A particle in a wavy disc with the harmonics 4, 5 and 6

A hard wall follows (1.5ρ cos t, ρ sin t), with ρ = 1 + 0.1 cos 4t + 0.05 cos 5t − 0.02 cos 6t. Bound the lowest eigenvalue λ of the continuum −∇² inside.

Bounds, including those on the sums u and v, are rounded outwards (lower ones down, upper ones up). Percentages come from the printed bounds.

The area is 1.509675π, so Faber–Krahn gives λ ≥ 3.830. In polar coordinates, these two sums solve −∇²ψ = k²ψ exactly, for k = 2.02 and 2.14:

u = J₀(2.02r) + 0.02 J₁(2.02r) cos θ + 0.34 J₂(2.02r) cos 2θ − 0.26 J₃(2.02r) cos 3θ + 1.9 J₄(2.02r) cos 4θ + 2.9 J₅(2.02r) cos 5θ − 5.2 J₆(2.02r) cos 6θ
v = J₀(2.14r) − 0.04 J₁(2.14r) cos θ + 0.32 J₂(2.14r) cos 2θ − 0.27 J₃(2.14r) cos 3θ + 1.6 J₄(2.14r) cos 4θ + 1.7 J₅(2.14r) cos 5θ − 5 J₆(2.14r) cos 6θ

Along the part of the wall that symmetry doesn't repeat, with each term rounded to four decimals and left out if that gives zero:

t | r, θ | u on the wall | v on the wall
0° | 1.695, 0.0° | −0.3685 + 0.0034 + 0.1589 − 0.0979 + 0.3663 + 0.2140 − 0.1182 = 0.1580 | −0.3942 − 0.0034 + 0.1410 − 0.1085 + 0.3584 + 0.1569 − 0.1522 = −0.0020
15° | 1.564, 10.1° | −0.3095 + 0.0055 + 0.1547 − 0.0755 + 0.2225 + 0.0983 − 0.0381 = 0.0579 | −0.3544 − 0.0079 + 0.1424 − 0.0852 + 0.2206 + 0.0728 − 0.0495 = −0.0612
30° | 1.290, 21.1° | −0.0994 + 0.0088 + 0.1159 − 0.0277 + 0.0162 − 0.0179 + 0.0163 = 0.0122 | −0.1686 − 0.0158 + 0.1127 − 0.0324 + 0.0165 − 0.0135 + 0.0216 = −0.0795
45° | 1.102, 33.7° | 0.0957 + 0.0092 + 0.0523 + 0.0083 − 0.0665 − 0.0328 + 0.0106 = 0.0768 | 0.0242 − 0.0176 + 0.0522 + 0.0099 − 0.0683 − 0.0250 + 0.0142 = −0.0104
60° | 1.094, 49.1° | 0.1048 + 0.0073 − 0.0193 + 0.0359 − 0.0882 − 0.0134 − 0.0046 = 0.0225 | 0.0334 − 0.0139 − 0.0193 + 0.0426 − 0.0907 − 0.0102 − 0.0061 = −0.0642
75° | 1.143, 68.1° | 0.0504 + 0.0040 − 0.1020 + 0.0431 + 0.0045 + 0.0373 − 0.0093 = 0.0280 | −0.0216 − 0.0076 − 0.1012 + 0.0509 + 0.0046 + 0.0284 − 0.0124 = −0.0589
90° | 1.120, 90.0° | 0.0760 − 0.1384 + 0.0998 + 0.0126 = 0.0500 | 0.0042 − 0.1377 + 0.1024 + 0.0167 = −0.0144
105° | 1.043, 111.9° | 0.1629 − 0.0042 − 0.0923 − 0.0347 + 0.0033 − 0.0245 − 0.0056 = 0.0049 | 0.0929 + 0.0082 − 0.0927 − 0.0413 + 0.0034 − 0.0187 − 0.0074 = −0.0556
120° | 1.037, 130.9° | 0.1698 − 0.0074 − 0.0181 − 0.0316 − 0.0730 + 0.0105 − 0.0034 = 0.0468 | 0.1000 + 0.0145 − 0.0182 − 0.0376 − 0.0753 + 0.0080 − 0.0045 = −0.0131
135° | 1.192, 146.3° | −0.0019 − 0.0086 + 0.0565 − 0.0100 − 0.0871 + 0.0469 + 0.0165 = 0.0123 | −0.0737 + 0.0161 + 0.0558 − 0.0117 − 0.0890 + 0.0356 + 0.0219 = −0.0450
150° | 1.410, 158.9° | −0.2048 − 0.0073 + 0.1213 + 0.0331 + 0.0216 + 0.0264 + 0.0266 = 0.0169 | −0.2662 + 0.0124 + 0.1155 + 0.0381 + 0.0217 + 0.0198 + 0.0349 = −0.0238
165° | 1.526, 169.9° | −0.2870 − 0.0061 + 0.1551 + 0.0726 + 0.2070 − 0.0887 − 0.0335 = 0.0194 | −0.3367 + 0.0092 + 0.1442 + 0.0824 + 0.2060 − 0.0659 − 0.0435 = −0.0043
180° | 1.545, 180.0° | −0.2983 − 0.0059 + 0.1652 + 0.0858 + 0.2822 − 0.1471 − 0.0731 = 0.0088 | −0.3457 + 0.0087 + 0.1528 + 0.0971 + 0.2803 − 0.1092 − 0.0950 = −0.0110

A fine grid with a bound on the second derivative proves u ≥ 0.0016 and v ≤ −0.0018 on the whole wall. As v(0) = 1, a nodal domain of v lies inside, so λ ≤ 2.14² = 4.5796. If u were negative somewhere inside, that nodal domain would have the level 2.02², and so by Faber–Krahn an area of at least 1.417π. For r ≤ 0.35, |Jₘ(x)| ≤ (x/2)ᵐ/m! gives u ≥ J₀(0.707) − 0.032 > 0. The remaining area 1.387175π is too small. So u is positive, and by Barta λ ≥ 2.02² = 4.0804. Linear programs for the coefficients, which must leave a margin for the gaps in the grid, give:

highest order | lower | upper | gap/upper | time
0 | 2.01 | 5.55 | 64% | 0.2 s
1 | 2.19 | 5.29 | 59% | 0.4 s
2 | 3.34 | 5.22 | 36% | 0.4 s
4 | 3.95 | 4.73 | 16% | 0.7 s
7 | 4.10 | 4.52 | 9.3% | 1.0 s
11 | 4.22 | 4.38 | 3.7% | 1.4 s
17 | 4.265 | 4.341 | 1.8% | 2.0 s

The best lower bound, 4.265, beats Faber–Krahn by 11%.